Ranking 4 shapes of H₈⁷⁺

Shape I: Sites 1–8 are fixed in the xy plane at (0,0), (0,2), (0,4), (1,1), (1,3), (2,0), (2,2) and (2,4), with x in units of 0.7 and y in units of 0.7√3.
Shape II: Sites 1–8 are fixed in the xy plane at (0,0), (1,1), (2,0), (3,1), (5,1), (6,0), (7,1) and (8,0), with x in units of 0.7 and y in units of 0.7√3.
Shape III: Sites 1–8 are fixed in the xy plane at (0,1), (0,3), (1,0), (1,2), (2,3), (3,2), (4,1) and (5,2), with x in units of 0.7 and y in units of 0.7√3.
Shape IV: Sites 1–8 are fixed in the xy plane at (0,1), (2,1), (4,1), (4,3), (5,0), (5,2), (7,2) and (9,2), with x in units of 0.7 and y in units of 0.7√3.
Each site holds a proton. An electron in ℝ³ has H = −½Δ − Σ Zᵢ/rᵢ in atomic units, Zᵢ being the 8 charges and rᵢ its distances to them. How do I, II, III and IV rank by the ground energy E, and by E + U with the nuclear repulsion U?

Bounds are rounded outwards (lower ones down, upper ones up). Differences and the percentage come from the printed bounds.

First, each one's point group, its repulsion, and the upper bound from an atomic orbital exp(−Zᵢrᵢ) on the best site:
I (D₂h): U = 11/1.4 + 5/√5.88 + 4/2.8 + 4/√13.72 + 2/√23.52 + 2/√25.48 is in [13.2361, 13.2362]. Site 4 feels the potential 4/1.4 + 1/2.42 + 2/3.70 ≈ 3.81, and gives E ≤ −3.87.
II (C₂v): U = 11/1.4 + 4/√5.88 + 3/2.8 + 4/√13.72 + 3/4.2 + 2/√25.48 + 1/5.6 is in [12.9471, 12.9472]. Site 4 feels the potential 3/1.4 + 2/2.42 + 1/2.8 + 1/3.70 ≈ 3.60, and gives E ≤ −3.75.
III (Cs): U = 10/1.4 + 7/√5.88 + 5/2.8 + 6/√13.72 is in [13.4351, 13.4352]. Site 4 feels the potential 4/1.4 + 2/2.42 + 1/2.8 ≈ 4.04, and gives E ≤ −4.09.
IV (C₂h): U = 7/1.4 + 6/√5.88 + 4/2.8 + 8/√13.72 + 2/√25.48 + 1/√41.16 is in [11.6148, 11.6149]. Site 3 feels the potential 3/1.4 + 2/2.42 + 1/2.8 + 1/3.70 ≈ 3.60, and gives E ≤ −3.75.

By Lieb's monotonicity theorem, E can't fall if none of the 28 distances shrinks. No matching of equal nuclei does that for any two of I, II, III and IV.

Write E = −k²/2. Relative to −½Δ + k²/2, each k/rᵢ has the eigenvalue 1/n on the nth shell of Sturmians (hydrogen orbitals with exponent k) about its site. Raising these to 1/(N+1) past shell N can only strengthen the attraction, and dropping them only weaken it, so finite matrices enclose E (Birman–Schwinger). The table has these enclosures, and how many of the 6 pairs they order.
N | I | II | III | IV | by E | by E+U | time
2 | [−6.05, −2.68] | [−6.02, −2.56] | [−6.04, −2.71] | [−5.89, −2.32] | 0 | 0 | 0.2 s
4 | [−4.67, −3.84] | [−4.52, −3.61] | [−4.72, −4.09] | [−4.33, −3.50] | 0 | 3 | 0.2 s
6 | [−4.52, −4.35] | [−4.31, −4.06] | [−4.618, −4.530] | [−4.16, −3.97] | 5 | 3 | 0.3 s
9 | [−4.487, −4.462] | [−4.261, −4.225] | [−4.603, −4.587] | [−4.132, −4.105] | 6 | 6 | 1.6 s

With the best bounds above, the differences in E are I − III in [0.100, 0.141], II − I in [0.201, 0.262] and IV − II in [0.093, 0.156]. So III < I < II < IV. The widest enclosure is 7.9% of the least difference between III and IV, 0.455. The differences in E + U are II − IV in [1.176, 1.240], I − II in [0.026, 0.089] and III − I in [0.057, 0.100]. So IV < II < I < III.